Bounding an observable with 2-RDM conditions: 7 electrons in 6 orbitals of the radical CC(=[N])[SiH3] with its C2–Si bond stretched to 2.25 Å

The radical C₂H₆NSi (SMILES CC(=[N])[SiH3], with its heavy atoms numbered from the left), with its C2–Si bond stretched from 1.97 to 2.25 Å. Bond lengths in Å: Si–H10 1.46. We keep 7 electrons in 6 localized ROHF/6-31G* orbitals of the doublet, and freeze the other 32. Filled in the mean field: 1 = sp(N), 2 = σ(Si–H10), 3 = σ(C2–Si). Half filled: 4 = p(N) − sp(Si). Empty: 5 = σ*(C2–Si), 6 = σ*(Si–H10).

H = Σ h_pq E_pq + ½ Σ (pq|rs)(E_pq E_rs − δ_qr E_ps), where E_pq = a_p†a_q + b_p†b_q, and a and b annihilate up and down electrons. Our bounds are for this finite model, defined by these rounded integrals, with h_pq = h_qp, (pq|rs) = (qp|rs) = (rs|pq) and all others zero. Repulsion integrals under 8 were replaced by their mean field. All energies are in millihartree.
h11 = −2751, h22 = −2099, h33 = −2443, h44 = −2400, h55 = −1809, h66 = −1449, h13 = 8, h14 = −24, h15 = −14, h23 = −56, h24 = 57, h25 = 63, h26 = −18, h34 = −170, h35 = −102, h36 = −40, h45 = 98, h46 = −1, h56 = 79
(11|11) = 760, (11|22) = 136, (11|33) = 285, (11|44) = 558, (11|55) = 255, (11|66) = 148, (22|22) = 589, (22|33) = 244, (22|44) = 172, (22|55) = 273, (22|66) = 492, (33|33) = 518, (33|44) = 342, (33|55) = 439, (33|66) = 260, (44|44) = 547, (44|55) = 300, (44|66) = 185, (55|55) = 413, (55|66) = 283, (66|66) = 462
(14|14) = 77, (15|15) = 10, (25|25) = 14, (26|26) = 114, (34|34) = 56, (35|35) = 107, (36|36) = 9, (45|45) = 37, (56|56) = 17
(11|15) = 24, (11|24) = −16, (11|26) = 11, (11|34) = 110, (11|35) = 21, (11|45) = −102, (11|46) = 18, (11|56) = −8, (22|24) = 18, (22|26) = −81, (22|34) = −41, (22|35) = −39, (22|36) = 25, (22|45) = 42, (22|46) = −23, (22|56) = −23, (33|14) = 11, (33|15) = −10, (33|23) = 10, (33|24) = −14, (33|25) = −26, (33|26) = 31, (33|34) = −38, (33|35) = 92, (33|56) = −18, (44|15) = 11, (44|24) = −16, (44|25) = −10, (44|26) = 16, (44|34) = 91, (44|35) = 27, (44|45) = −82, (44|46) = 15, (44|56) = −10, (55|24) = −8, (55|25) = −18, (55|26) = 34, (55|34) = −34, (55|35) = 65, (55|56) = −11, (66|24) = 14, (66|26) = −65, (66|34) = −41, (66|35) = −39, (66|36) = 15, (66|45) = 41, (66|46) = −16, (66|56) = −11
(13|14) = 20, (14|15) = −24, (23|26) = 9, (24|26) = −11, (25|26) = −11, (25|56) = 11, (26|34) = −8, (26|35) = −8, (26|46) = 9, (26|56) = 8, (34|45) = −37, (35|45) = −26, (36|56) = −10

We want two-sided bounds on A = m2n6, a charge correlation of σ(Si–H10) and σ*(Si–H10), in the lowest doublet. Which conditions matter for it? The variational 2-RDM (two-electron reduced density matrix) lower bound, or bootstrap, is a semidefinite program. Its unknowns are the one- and two-body moments (expectation values), and it minimizes ⟨H⟩ under conditions that the true state meets. The moments that it finds, the minimizer, need not be those of any state. They can be taken real, and averaged over spin rotations. For an open shell, averaging over rotations makes the program smaller but the bound weaker. We start with the sum rules ⟨N⟩ = 7, ⟨E_pq N⟩ = 7⟨E_pq⟩ and ⟨S²⟩ = ¾, and with ⟨O†O⟩ ≥ 0 for every O that removes two electrons (the P condition), adds two (Q) or moves one (G). To bound A, we minimize ⟨A⟩ or ⟨−A⟩ instead, with the ceiling ⟨H⟩ ≤ −10476.89, which is just above the energy of CISD (up to two electrons moved from 222100). We build several such CI states with the help of the exact eigenvector, and pick one with a small error. At each step we try further conditions, going on to larger ones, up to a limit, if none gains much. We shortlist them by their results, and from that list keep the cheapest that narrows the range at least three quarters as much as the best. Tables also give the gain in the energy bound.

For orbital 1, say, α1 = a1†a1, β1 = b1†b1, α1′ = 1 − α1, n1 = E11, m1 = 2 − n1, S1 is its spin, and z1, s1 and d1 project on zero, single and double occupation. A configuration lists the number of electrons in each orbital. We compare with a trial state, here the lowest doublet eigenvector, at −10477.380. Its main configurations, with their weights rounded down, are 222100 96.2%, 221110 1.3%, 220120 1.1%, 202102 0.74%, 222010 0.18%, 221020 0.14%. Numbers are computed in floating point unless they are called proved. Proved bounds are rounded outwards. Unproved energies and gains can be off by 1 in their last digit, as we round them so that they add up. Working uses the printed numbers, an expectation value given without working uses the unrounded moments, and a 0 may be a small number rounded.

The trial state has ⟨A⟩ = 0.0318. Adding λA to H, made Hermitian, would change its energy by λ⟨A⟩ − ½χλ² to second order, with χ = 0.191 per hartree. So actual states with a small extra energy g can shift ⟨A⟩ by about √(2χg). P, Q and G bound the energy by −10480.201, which is g = 3.311 below the ceiling, and that suggests a range of ±0.0356. Diagonalizing H + λA for all λ shows that actual doublet states within that g shift it by −0.0256 and +0.0455 at most.

Step 1. The range is 0.0082 to 0.0835, a width of 0.0753. We always look at the end that is further from the trial state's value. Here that is the upper end, the minimizer of ⟨−A⟩. We show a few of the moments, rounded, in units of 10⁻⁴. We mostly pick ones that differ a lot from the trial state's, or that A or a test below depends on.
moment | meaning | trial state | minimizer
d5 | σ*(C2–Si) doubly occupied | 133 | 202
m2 | holes in σ(Si–H10) | 167 | 429
n6 | electrons in σ*(Si–H10) | 161 | 423
z2 | σ(Si–H10) empty | 81 | 212
m2n6 | holes in σ(Si–H10) times electrons in σ*(Si–H10) | 318 | 835
S4·S6 | spin correlation of orbital 4 and σ*(Si–H10) | 0 | 68
E62² | a pair from σ(Si–H10) to σ*(Si–H10) | −1744 | −2733
Against the trial state, the minimizer changes the terms of H that move no electrons by +21.84. Among the others, it saves most on moving a pair from σ(Si–H10) to σ*(Si–H10) (−11.28).

To find the numbered tests, we scan thousands of simple inequalities at the minimizer, and pick a few that it breaks, favouring short ones with a large estimated gain.

(1) While σ*(Si–H10) holds one electron, the other orbitals have spin 0 or 1, to make ½ in all. Then S6·S = ½(S² + S6² − (S − S6)²) is ¾ or −¼. So S6·S ≤ ¾ s6.
⟨S6·S⟩ = ⟨¾ s6 + S1·S6 + S2·S6 + S3·S6 + S4·S6 + S5·S6⟩ = ¾(10) + 0 + 0 + 8 + 68 + 5 = 88.5
⟨¾ s6 − S6·S⟩ = ¾(10) − 88.5 = −81, which is impossible. The trial state gives 2.5.

(2) W = S2·S3 − 2 S2·S4 vanishes unless σ(Si–H10) has an unpaired electron. If only orbital 3 has one too, W ≥ −¾, and if only 4 has, W ≥ −½. If both have, W is −¼ in the quartet and ¼ ± ½√7 in the doublets. So, rounding down, W ≥ −(9/8) s2.
⟨(9/8) s2 + S2·S3 − 2 S2·S4⟩ = (9/8)(6) + (−4) − 2(78) ≈ −153, which is impossible. The trial state gives 5.4.

(3) The spin of σ*(C2–Si) can't pair fully with sp(N) and orbital 4 at once. They have spin j ≤ 1, and its product with a spin ½ is at least −(j + 1)/2. So S5·(S1 + S4) ≥ −s5.
⟨s5 + S1·S5 + S4·S5⟩ = 67 + 0 + (−116) = −49, which is impossible. The trial state gives 97.

Erdahl's T1 condition is ⟨O†O + OO†⟩ ≥ 0 for any sum O of products of three annihilators. The three-body terms cancel. T2 is like T1, but for products of a creator followed by two annihilators. Braces limit O to some orbitals. Three sets in braces give the orbitals for each of O's three factors. Doublet or quartet limits O to that spin. We can ask that a few orbitals have a positive reduced density matrix, with only the electron numbers and spins that the other orbitals can complete. Its higher moments are new unknowns, shared with any other condition on those orbitals. The Brillouin conditions are ⟨[H, E_pq]⟩ = 0, which holds in any eigenstate.
A condition's cost is its number of Lagrange multipliers: one for an equation or inequality, and r(r + 1)/2 for each spin block with r rows, which makes 2034 for P, Q and G.
To search for good orbitals for a type of condition, we estimate the gains of many choices for the end that we look at, solve with up to three of the most promising, and list the best for that end. Other candidates may just take the orbitals of a numbered test. In all we solve with 17 conditions, and list 10. From a long list like this one we also drop some at random, but never the best of all for that end.
condition | cost | energy gain | least ⟨A⟩ | greatest ⟨A⟩ | width
(2) alone | 1 | 0.083 | 0.0082 | 0.0824 | 0.0742
(3) alone | 1 | 0.011 | 0.0082 | 0.0829 | 0.0747
(1) for every choice of orbitals | 6 | 0.217 | 0.0083 | 0.0794 | 0.0711
Brillouin conditions | 15 | 0.000 | 0.0082 | 0.0834 | 0.0752
T1 on {3,4,5} | 37 | 0.970 | 0.0107 | 0.0720 | 0.0613
quartet T2 on {3,4,5,6}†{3,5}{4,5} | 78 | 0.568 | 0.0091 | 0.0756 | 0.0665
density matrix of {2,3,4} | 104 | 0.113 | 0.0083 | 0.0819 | 0.0736
density matrix of {1,4,5} | 104 | 0.232 | 0.0085 | 0.0804 | 0.0719
quartet T2 on {3,4,5,6} | 300 | 0.640 | 0.0093 | 0.0749 | 0.0656
doublet T2 on {3,4,5,6}†{3,4}{4,5} | 406 | 0.768 | 0.0104 | 0.0753 | 0.0649
The Brillouin conditions close 0% of the energy gap, and under 1% of the range. We keep T1 on {3,4,5}.

Step 2. We look at the upper end, the minimizer of ⟨−A⟩.
moment | meaning | trial state | minimizer
d6 | σ*(Si–H10) doubly occupied | 78 | 178
m2 | holes in σ(Si–H10) | 167 | 371
n6 | electrons in σ*(Si–H10) | 161 | 367
m2n6 | holes in σ(Si–H10) times electrons in σ*(Si–H10) | 318 | 720
E62² | a pair from σ(Si–H10) to σ*(Si–H10) | −1744 | −2551

(4) This tests the amplitude for moving a pair from σ(Si–H10) to σ(C2–Si) with the T2 operators u = a3†a2a6 and v = b2†b3a6, writing (u,v) for ⟨u†v + vu†⟩.
(u,u) = ⟨α2α3′α6 + α2′α3α6′⟩ = ⟨α2′ − α2′α3′ − α2′α6 + α3′α6⟩ = 185 − 56 − 181 + 47 = −5, which is already impossible
(v,v) = ⟨β2′β3α6 + β2β3′α6′⟩ = ⟨β3′ − β2′β3′ + β2′α6 − β3′α6⟩ = 208 − 56 + 180 − 59 = 273
(u,v) = ⟨a3†b3†b2a2⟩ = 64
For O = 6u − v, (O,O) = 36(−5) + 273 − 12(64) = −675, which is impossible. The trial state gives 270.

(5) X = β3′ + β6 − α6 takes integer values, so X(X − 1) ≥ 0.
⟨½X(X − 1)⟩ = ⟨α6 − β3′α6 + β3′β6 − α6β6⟩ = 183 − 59 + 47 − 178 = −7, which is impossible. The trial state gives 2.8.

T2′ extends T2 by letting each of its two squares add its own single annihilators, on any of the same orbitals, to O. The stability condition is ⟨[O†, [H, O]]⟩ ≥ 0 for every combination O of the E_pq, which keeps N and S and so can't lower the energy.
We solve with 14 conditions, and list 8.
condition | cost | energy gain | least ⟨A⟩ | greatest ⟨A⟩ | width
(5) alone | 1 | 0.021 | 0.0107 | 0.0719 | 0.0612
Brillouin conditions | 15 | 0.012 | 0.0108 | 0.0719 | 0.0611
density matrix of {3,6} | 15 | 0.035 | 0.0107 | 0.0717 | 0.0610
T2 on {2,3}†{6}{2,3} | 46 | 0.166 | 0.0110 | 0.0702 | 0.0592
T2′ on {2,3}†{6}{2,3,6} | 146 | 0.180 | 0.0110 | 0.0700 | 0.0590
T2 on {2,3,4,5,6}†{6}{2,3,5} | 585 | 0.524 | 0.0121 | 0.0661 | 0.0540
T2′ on {3,4,5} | 606 | 0.557 | 0.0125 | 0.0659 | 0.0534
stability condition | 666 | 0.000 | 0.0107 | 0.0720 | 0.0613
We keep T2 on {2,3,4,5,6}†{6}{2,3,5}.

Step 3. We look at the upper end, the minimizer of ⟨−A⟩. The unit is now 10⁻⁵.
moment | meaning | trial state | minimizer
n6 | electrons in σ*(Si–H10) | 1613 | 3405
m2n6 | holes in σ(Si–H10) times electrons in σ*(Si–H10) | 3176 | 6608
m3n5 | holes in σ(C2–Si) times electrons in σ*(C2–Si) | 6321 | 6801
S1·S3 | spin correlation of sp(N) and σ(C2–Si) | −1 | 47
E62² | a pair from σ(Si–H10) to σ*(Si–H10) | −17439 | −24623

(6) While sp(N) holds one electron, the other orbitals have spin 0 or 1, to make ½ in all. Then S1·S = ½(S² + S1² − (S − S1)²) is ¾ or −¼. So S1·S ≤ ¾ s1.
⟨S1·S⟩ = ⟨¾ s1 + S1·S2 + S1·S3 + S1·S4 + S1·S5 + S1·S6⟩ = ¾(96) + 11 + 47 + 8 + (−4) + 42 = 176
⟨¾ s1 − S1·S⟩ = ¾(96) − 176 = −104, which is impossible. The trial state gives 2.2.

(7) X = β4 + β5 − α1′ − β3′ takes integer values, so X(X − 1) ≥ 0.
⟨½X(X − 1)⟩ = ⟨α1′ + β3′ + α1′β3′ − α1′β4 − α1′β5 − β3′β4 − β3′β5 + β4β5⟩ = 162 + 2065 + 41 − 153 − 129 − 1315 − 1594 + 845 = −78, which is impossible. The trial state gives 11.5.

We solve with 14 conditions, and list 9.
condition | cost | energy gain | least ⟨A⟩ | greatest ⟨A⟩ | width
(7) alone | 1 | 0.072 | 0.0123 | 0.0652 | 0.0529
(6) alone | 1 | 0.058 | 0.0123 | 0.0656 | 0.0533
(6) for every choice of orbitals | 6 | 0.075 | 0.0123 | 0.0652 | 0.0529
Brillouin conditions | 15 | 0.019 | 0.0121 | 0.0658 | 0.0537
T2 on {1,3} | 39 | 0.003 | 0.0121 | 0.0661 | 0.0540
density matrices of {2,3,6}, {2,5,6}, {3,4,5} and {4,5,6} | 416 | 0.713 | 0.0154 | 0.0572 | 0.0418
T1 on {2,5,6}{2,3,4,6}{3,4,5,6} | 796 | 0.375 | 0.0133 | 0.0608 | 0.0475
density matrix of {1,3,4,5} | 846 | 0.786 | 0.0160 | 0.0564 | 0.0404
T1 on {2,3,4,5,6} | 875 | 0.448 | 0.0137 | 0.0599 | 0.0462
We keep the density matrices of {2,3,6}, {2,5,6}, {3,4,5} and {4,5,6}.

Step 4. We look at the upper end, the minimizer of ⟨−A⟩. The unit is now 10⁻⁴.
moment | meaning | trial state | minimizer
m2 | holes in σ(Si–H10) | 167 | 299
n6 | electrons in σ*(Si–H10) | 161 | 294
m2n6 | holes in σ(Si–H10) times electrons in σ*(Si–H10) | 318 | 572
E53 | an electron from σ(C2–Si) to σ*(C2–Si) | −32 | −34
E62² | a pair from σ(Si–H10) to σ*(Si–H10) | −1744 | −2310

We solve with 22 conditions, and list 10.
condition | cost | energy gain | least ⟨A⟩ | greatest ⟨A⟩ | width
Brillouin conditions | 15 | 0.021 | 0.0155 | 0.0570 | 0.0415
quartet T2 on {2,4,5,6} | 300 | 0.009 | 0.0154 | 0.0571 | 0.0417
T2′ on {1,3,4} | 606 | 0.011 | 0.0155 | 0.0571 | 0.0416
T1 on {2,3,6}{3,5,6}{2,4,5,6} | 650 | 0.113 | 0.0161 | 0.0555 | 0.0394
density matrix of {2,3,4,5} | 846 | 0.189 | 0.0164 | 0.0542 | 0.0378
T2′ on {2,3,4,5,6}†{2,6}{2,5,6} | 1395 | 0.027 | 0.0155 | 0.0567 | 0.0412
all of T1 | 2695 | 0.280 | 0.0170 | 0.0528 | 0.0358
T2′ on {1,3,4,5} | 2928 | 0.120 | 0.0161 | 0.0555 | 0.0394
T2 on {2,3,4,6}†{2,4}{1,3,4,5,6} | 3592 | 0.028 | 0.0156 | 0.0568 | 0.0412
T2 on {2,3,4,5,6}†{2,3,5,6}{2,3,4,5,6} | 8535 | 0.269 | 0.0168 | 0.0528 | 0.0360
We keep all of T1.

For comparison, we add whole conditions to P, Q and G in place of ours.
condition | cost | energy gap | width | width with the Brillouin conditions too
all of T1 | 2695 | 0.610 | 0.0414 | 0.0413
all of T2′ | 30201 | 0.036 | 0.0284 | 0.0283

For the member of the multiplet with Sz = S, which S₊ annihilates, instead of the average over rotations, P, Q and G alone would cost 5772 and leave an energy gap of 0.493.

For the conditions that we kept, the Lagrange multipliers write A and −A as constants plus terms with nonnegative expectation values (sum-of-squares certificates, too long to print). Rounding them and the trial state, checking in exact arithmetic and rounding the result outwards proves 0.0169 ≤ ⟨A⟩ ≤ 0.0528.